Inner projections for two particles in a two-dimensional trap, with softened dipolar repulsion

Two particles in ℝ² have H = ½(p₁² + p₂² + r₁² + r₂²) + V in oscillator units, with V = 10/(1 + r³) at distance r. E is the lowest level with relative angular momentum 4 (as for bosons) and an unexcited centre of mass.

Bounds are rounded outwards (lower ones down, upper ones up). Gaps come from the printed numbers.

Write the state as f(r) times the free r⁴ exp(−r²/4). On f, H = 6 + K + V, and means ⟨…⟩ have the weight r⁹ exp(−r²/2). Here Krᵏ = k rᵏ − k(k + 8) rᵏ⁻², so Kr² = −20 + 2r² and Kr³ = −33r + 3r³. Its levels are 0, 2, 4, … ⟨Krᵏ⟩ = 0 and ⟨r⟩ = μ = (315/128)√(π/2) ≈ 3.084328 give ⟨r²⟩ = 10, ⟨r³⟩ = 11μ, ⟨r⁴⟩ = 120, ⟨r⁵⟩ = 143μ, ⟨r⁶⟩ = 1680, ⟨r⁷⟩ = 2145μ, ⟨r⁸⟩ = 26880 and ⟨r⁹⟩ = 36465μ.

Schwarz's inequality gives V ≥ |g⟩⟨g|/⟨g²/V⟩ for any g. Choosing g = (K − ε)f makes this weaker repulsion solvable: it lifts as many of K's levels above ε as the quadratic form G = ⟨fg⟩ + ⟨g²/V⟩ has negative directions. Try f = 1, with Kf = 0 and 1/V = (1 + r³)/10:
⟨(1 + r³)f²⟩ = ⟨1 + r³⟩ = 1 + 11μ.
So G ≈ 3.4928ε² − ε, negative from 0 to 0.286. Hence E − 6 ≥ 0.286.

At ε = 0.396, one level must be lifted:
f = 1 + 0.091r² − 0.01r³
g = −2.216 + 0.33r + 0.145964r² − 0.02604r³
⟨fg⟩ ≈ ⟨−2.216 + 0.33r − 0.055692r² + 0.02615r³ + 0.009982724r⁴ − 0.00382928r⁵ + 0.0002604r⁶⟩ ≈ −0.92142
⟨g²/V⟩ ≈ ⟨0.4910656 − 0.146256r − 0.05380124r² + 0.5122402r³ − 0.1458441r⁴ − 0.05456143r⁵ + 0.02124236r⁶ + 0.0004119089r⁷ − 0.0007601805r⁸ + 0.00006780816r⁹⟩ ≈ 0.91998.
G ≈ −0.00144 < 0, so E − 6 ≥ 0.396. Bazley's projection on 1, 2, 4, 8 and 16 of K's eigenfunctions gives 0.286, 0.368, 0.3997, 0.40489 and 0.4051872.

Building f from the first n of 1, r², r³, …, with Rayleigh–Ritz in the same, encloses E − 6. Gaps are relative to V's shift of this level, about 0.405.
n | lower | upper | gap | time
2 | 0.368 | 0.412 | 11% | 9 ms
3 | 0.3966 | 0.4061 | 2.3% | 10 ms
4 | 0.4034 | 0.4054 | 0.49% | 10 ms
6 | 0.405147 | 0.405191 | 0.011% | 20 ms
8 | 0.4051885 | 0.4051898 | 0.00032% | 30 ms
12 | 0.40518953 | 0.40518964 | 2.7×10⁻⁵% | 80 ms
16 | 0.4051896295 | 0.4051896325 | 7.4×10⁻⁷% | 0.12 s
So 6.4051896295 ≤ E ≤ 6.4051896325.